Proving the ground-state spin of a triakis tetrahedron as a hopping varies

The eight sites have one orbital each, and the 18 bonds are 1–2–3–4, 1–3, 1–4, 1–5, 1–6, 1–7, 2–4, 2–5, 2–6, 2–8, 3–5, 3–7, 3–8, 4–6, 4–7 and 4–8. The Hamiltonian is H = −t Σ hᵢⱼ + U Σ nᵢ↑nᵢ↓, where hᵢⱼ = Σσ (c†ᵢσ cⱼσ + h.c.) hops along a bond. Here t = −1 and U = 12, so energies are in units of |t|.

Let H(λ) be this Hamiltonian with the hopping on 1–5, 1–6, 1–7, 2–5, 2–6, 2–8, 3–5, 3–7 and 3–8 multiplied by λ. E(S) is the finite model's lowest energy with six electrons and total spin S. Which spin is lowest at each point of 0.4 ≤ λ ≤ 1?

Lower bounds are rounded down, intervals where the spin is proved are rounded inwards, and those that contain a crossing outwards. Percentages come from the printed intervals.

Values on a grid prove nothing in between, but each E is a minimum of functions linear in λ, and so is concave. It therefore lies above the chord through any two lower bounds, between their points, and below the straight line ⟨H(λ)⟩ of any one trial state, whose slope is that state's hopping energy on the scaled bonds per unit λ. The lower bounds below come from verified Cholesky factorizations (the numbers of multiplets are 1176 for S = 0 and 1512 for S = 1; 6.1 s in all), and the lines from the lowest state at each point, rounded upwards.

λ | E(0) ≥ | line above E(0) | E(1) ≥ | line above E(1) | other spins ≥
0.4 | −4.4225 | −3.446 − 2.4409λ | −4.5864 | −3.8866 − 1.7492λ | −4.5151
0.6 | −4.9950 | −3.0704 − 3.2075λ | −5.0290 | −3.4601 − 2.6147λ | −4.8897
0.66 | −5.1923 | −2.9723 − 3.3634λ | −5.1920 | −3.3358 − 2.8122λ | −5.0265
0.7 | −5.3287 | −2.9095 − 3.4558λ | −5.3069 | −3.2542 − 2.9321λ | −5.1225
1 | −6.4507 | −2.4606 − 3.9899λ | −6.3059 | −2.3513 − 3.9544λ | −5.9756

The lines above E(0) from λ = 0.7 and 1 meet at λ ≈ 0.84048, at a height of −5.8140. The nearest rival chord, under E(1), is at −5.7747 there and clears both ends too, so S = 0 on that whole interval. Between λ = 0.6 and 0.4, the chord under the other spins minus the line −3.4601 − 2.6147λ above E(1) goes from 0.13922 to −0.00912, which gives S = 1 from 0.6 down to 0.413. Between λ = 0.7 and 0.66, the chord under E(1) minus the line −2.9095 − 3.4558λ above E(0) goes from 0.02166 to −0.001672, which gives S = 0 from 0.7 down to 0.663. The points were chosen one at a time, each near the middle of a long stretch that was still open. Using every interval's chords and the lines from its two ends, they decide this much:

point added | proved | share of the range left open
0.4 and 1 | S = 1 on (0.4, 0.5); S = 0 on (0.872, 1) | 62%
0.6 | S = 1 on (0.4, 0.633); S = 0 on (0.819, 1) | 31%
0.7 | S = 1 on (0.4, 0.646); S = 0 on (0.668, 1) | 3.7%
0.66 | S = 1 on (0.4, 0.659); S = 0 on (0.6598, 1) | 0.13%

The triplet and the singlet cross somewhere in 0.6590 ≤ λ ≤ 0.6598. At λ = 0.66 their lines' slopes are −2.8122 and −3.3634, so raising λ favours the singlet.